A lower bound from overlapping impurity models for a C₁₁H₇ cation with two pentagons and one hexagon in the Hubbard model

The neutral parent is C₁₁H₇, with the SMILES [CH]1C=C2C=Cc3cccc1c32. Its 11 carbons, numbered in that order, have one π orbital each, and the 13 bonds are 1–2–…–11, 1–10, 3–11 and 6–11. The Hamiltonian is H = −t Σ hᵢⱼ + U Σ nᵢ↑nᵢ↓, where hᵢⱼ = Σσ (c†ᵢσ cⱼσ + h.c.) hops along a bond. Here t = 1 and U = 4, so energies are in units of t.

We bound E₀, the lowest energy of this finite lattice model with 10 π electrons, by writing H as small impurity models plus free electrons.

Bounds are rounded outwards (lower ones down, upper ones up). Gaps and their percentages come from the printed numbers.

The Hückel levels are −2.492, −1.627, −1.618, −0.811, −0.618, −0.462, 0.618, 1.213, 1.618, 1.915 and 2.265, so 10 free electrons close a shell below a gap of 0.156. The best determinant found, which breaks spin symmetry with |n↑ − n↓| up to 0.78, gives −6.665 and a Lanczos vector of spin 0 over 213,444 determinants gives E₀ ≤ −8.018. The difference, 1.353, serves as the correlation energy.

Let P be the spin-summed density matrix of free electrons at a temperature τ. For τ = 1, the best of seven tried for single atoms, the chemical potential is −0.29 and the occupations, each rounded from its full value, are 1.80, 1.58 (×2), 1.25, 1.16, 1.08, 0.57, 0.36, 0.26, 0.20 and 0.14. In P, atom i is tied to just one other orbital, its bath fᵢ ∝ Σ Pᵢⱼcⱼ over j ≠ i. Since 4n↑n↓ = 2(n − 1)² + 2(n − 1), we take from H, for each atom, the two-orbital piece 2(nᵢ − 1)² − vΣσ(c†ᵢσfᵢσ + h.c.) + a(nᵢ − 1) + b(Σσ f†ᵢσfᵢσ − 1), with fᵢ normalized. What remains has no interaction, and the lowest energies of all the parts add up to a lower bound, although the fᵢ overlap. A piece's lowest energy is taken over all electron numbers. Below, fᵢ is row i of 100P, rounded and without its smallest entries, for the first of the equivalent atoms; v, a and b are tuned; and the slack is the piece's mean in the symmetry-averaged trial state less its bound.

atoms | fᵢ ∝ | v | a | b | energy ≥ | slack
1, 5 | 40c₂ + 38c₁₀ − 2c₄ − 2c₆ − 2c₈ + 2c₉ | 0.54 | 1.01 | 0.31 | −0.5051 | 0.156
2, 4 | 40c₁ + 38c₃ − 3c₆ − 3c₉ + 2c₄ − 2c₅ | 0.58 | 0.99 | 0.34 | −0.5615 | 0.140
3 | 38c₂ + 38c₄ + 36c₁₁ − 2c₇ − 2c₉ | 0.69 | 0.98 | 0.45 | −0.7261 | 0.185
6, 10 | 38c₅ + 38c₇ + 36c₁₁ − 4c₉ − 3c₂ − 2c₁ + 2c₈ + 2c₁₀ | 0.71 | 0.88 | 0.42 | −0.7534 | 0.171
7, 9 | 40c₈ + 38c₆ − 4c₁₀ − 3c₄ − 2c₃ + 2c₅ + 2c₉ + 2c₁₁ | 0.57 | 0.99 | 0.33 | −0.5470 | 0.148
8 | 40c₇ + 40c₉ − 4c₁₁ − 2c₁ − 2c₅ + 2c₆ + 2c₁₀ | 0.62 | 0.92 | 0.24 | −0.6273 | 0.129
11 | 36c₃ + 36c₆ + 36c₁₀ − 4c₈ + 2c₇ + 2c₉ | 0.65 | 0.89 | 0.42 | −0.6589 | 0.201

The 11 pieces add up to at least −6.7463. H's one-body matrix less theirs has eigenvalues e = −2.386, −1.660, −1.618, −1.152, −1.149, −1.148, −1.147, −1.145, −1.102, −1.084 and −0.847, and the remainder is Σ e(n − 1) over those orbitals, plus (U/2)(10 − 11) = −2. With 10 electrons Σ e(n − 1) is at least −1.493, so E₀ ≥ −2 − 1.493 − 6.7463 = −10.2393. The 11 pieces' slacks add up to 1.745, which is 79% of the 2.2213 between this and the upper bound. The pieces take so much hopping that the gap at the Fermi level shrinks from 0.156 to almost nothing in the remainder.

With P unrounded, τ sets how far the baths reach. A piece can also be a bond with its baths (orthogonalized to it and each other), any one-body terms and tuned shares of U. Each bound is found and verified in about 0.5 s for atoms and 2.0 s for bonds, and gaps are shares of the correlation energy.

τ | neighbours' share of Σ Pᵢⱼ², i ≠ j | E₀ ≥ from 11 atoms | gap | E₀ ≥ from 13 bonds | gap
0.1 | 89% | −11.320 | 244% | −9.666 | 122%
0.2 | 92% | −10.864 | 210% | −9.577 | 115%
0.3 | 94% | −10.629 | 193% | −9.551 | 113%
0.5 | 96% | −10.354 | 173% | −9.430 | 104%
0.7 | 98% | −10.238 | 164% | −9.315 | 96%
1 | 99% | −10.182 | 160% | −9.255 | 91%
2 | 99.9% | −10.312 | 170% | −9.338 | 98%

At τ = 1, the 19 connected triples with their baths (up to six orbitals, 78 s) give E₀ ≥ −8.778, a gap of 56%. Without baths, the bounds and gaps are −14.329 (466%) for atoms, −12.483 (330%) for bonds, −10.608 (191%) for triples and −9.691 (124%) for connected sets of four. At best, −8.778 ≤ E₀ ≤ −8.018. At other U, the best of those temperatures give:

U | best determinant | E₀ ≤ | τ | E₀ ≥ from atoms | gap | τ | E₀ ≥ from bonds | gap
0.5 | −13.1692 | −13.2141 | 0.1 | −13.5308 | 705% | 0.1 | −13.3531 | 310%
1 | −12.014 | −12.187 | 0.3 | −12.853 | 385% | 0.1 | −12.530 | 198%
2 | −9.882 | −10.462 | 0.5 | −11.713 | 216% | 0.5 | −11.186 | 125%
8 | −4.216 | −5.650 | 2 | −8.729 | 215% | 2 | −7.285 | 114%